Can H₄³⁺ as an uneven chain hold together at any size?

Nuclei 1–4, each of charge 1, are fixed on the z axis at 0, a, 2.5a and 4a. An electron in ℝ³, at distances r₁, …, r₄ from them, has H = −½Δ − 1/r₁ − 1/r₂ − 1/r₃ − 1/r₄ in atomic units. Does its ground energy E(a), plus the nuclear repulsion, ever fall below hydrogen's −0.5? If the charges are multiplied by t, below which t* does some size fall under the scaled atom's −0.5t²?

Bounds are rounded outwards (lower ones down, upper ones up), with coefficients of −1/a² rounded up and sizes after "up to" rounded down. The gap comes from the printed bounds.

The point group is C∞v, and no two sites are equivalent. The repulsion is u/a with u = 1/1 + 2/1.5 + 1/2.5 + 1/3 + 1/4, which with exact distances is between 3.31 and 3.32. So H₄³⁺ can be bound only where B = a(−0.5 − E) exceeds u.

Large a. For any vector field F, ‖∇ψ + Fψ‖² ≥ 0 shows that E is above the least value of W = potential + ½div F − ½F². Take F radial, of size Z(1 − r²/(0.5a)²), within 0.5a of each nucleus Z, and zero elsewhere. There the other charges Z′, at distances xa, attract by at most Φ/a + Gr/a², with Φ = Σ Z′/x and G = Σ Z′/(x(x − 0.5)). So W ≥ −Z²/2 − Φ/a − Gr/a² + (Z²r²/2 − 2Zr)/(0.5a)². Minimizing over r leaves −Z²/2 − Φ/a − (2 + 0.25G/Z)²/(0.5a²). Outside, W is harmonic, and it jumps up on leaving a sphere, so it is no lower. With exact distances and Φ and G rounded up, E is above the least of these:
site 1: Φ = 1/1 + 1/2.5 + 1/4 ≈ 1.65 and G = 1/(1×0.5) + 1/(2.5×2) + 1/(4×3.5) ≈ 2.28, giving −0.5 − 1.65/a − 13.3/a²;
site 2: Φ = 1/1 + 1/1.5 + 1/3 ≈ 2 and G = 1/(1×0.5) + 1/(1.5×1) + 1/(3×2.5) ≈ 2.8, giving −0.5 − 2/a − 14.6/a²;
site 3: Φ = 2/1.5 + 1/2.5 ≈ 1.74 and G = 2/(1.5×1) + 1/(2.5×2) ≈ 1.54, giving −0.5 − 1.74/a − 11.4/a²;
site 4: Φ = 1/1.5 + 1/3 + 1/4 ≈ 1.25 and G = 1/(1.5×1) + 1/(3×2.5) + 1/(4×3.5) ≈ 0.88, giving −0.5 − 1.25/a − 9.86/a².

Small a. E rises with a (Lieb–Simon) from the united atom's −8, so B ≤ u up to a = 3.31/7.5 ≥ 0.44. Birman–Schwinger floors carry that on. They keep 16 shells of Sturmians a site, and overstate the attraction by giving all later shells the next one's strength, 1/17:
E(0.44) ≥ −3.83 covers a ≤ 3.31/3.33, so up to 0.99.
E(0.99) ≥ −2.4 covers a ≤ 3.31/1.9, so up to 1.7.
E(1.7) ≥ −1.71 covers a ≤ 3.31/1.21, so up to 2.7.
E(2.7) ≥ −1.29 covers a ≤ 3.31/0.79, so up to 4.1.
E(4.1) ≥ −1.02 covers a ≤ 3.31/0.52, so up to 6.3.
E(6.3) ≥ −0.84 covers a ≤ 3.31/0.34, so up to 9.7.
E(9.7) ≥ −0.75 covers a ≤ 3.31/0.25, so up to 13.
From 13 on, the large-a formula gives B ≤ 3.2 ≤ 3.31. So no size of this H₄³⁺ is bound. With 1, 2, 3, 4, 6, 8 and 12 shells the steps only get to 1.1, 1.9, 2.9, 3.9, 6, 8.1 and 11. It takes 7 steps with 16 shells (1.9 s) and 7 steps with 20 shells (4.4 s).

Charges times t, at size a/t, have t² times the energy and t³ times the repulsion, so t* = sup B/u. (Below it the cluster beats one atom and bare nuclei, though it may still break up in other ways.) The floors below use 20 shells, or where starred Neumann bracketing with a sphere around each nucleus. Between rows E rises, and a²E lies above its chord, being a minimum of functions linear in a. That gives a ceiling on B throughout the stretch from the row before. The last column, from Gaussians, is uncertified.
a | E ≥ | B ≤ | B ≤, throughout | B ≈
0.5 | −3.576 | 1.54 | 1.79 | 1.54
1 | −2.383 | 1.89 | 1.89 | 1.88
1.5 | −1.847 | 2.03 | 2.03 | 2.02
2 | −1.541 | 2.09 | 2.09 | 2.08
2.5 | −1.341 | 2.11 | 2.11 | 2.10
3 | −1.201 | 2.11 | 2.12 | 2.09
4 | −1.020 | 2.08 | 2.13 | 2.06
5 | −0.9129 | 2.07 | 2.11 | 2.03
6 | −0.8454 | 2.08 | 2.10 | 2.01
8 | −0.7679 | 2.15 | 2.19 | 2.00
10 | −0.7262 | 2.27 | 2.28 | 2.00
12 | −0.7015 | 2.42 | 2.43 | 2.00
15 | −0.6796 | 2.70 | 2.70 | 2.00
20 | −0.6319* | 2.64 | 2.85 | 2.00
Beyond 20, the large-a formula gives B ≤ 2.73. At a = 2.5 a Sturmian trial function has E ≤ −1.335, so B reaches 2.08. The ceiling 2.85 comes from 15 ≤ a ≤ 20, where B is really about 2.00, so most of the slack there is in the floors. So 2.08/3.32 ≤ t* ≤ 2.85/3.31, or t* is in [0.626, 0.862], a gap of 38% of the lower end.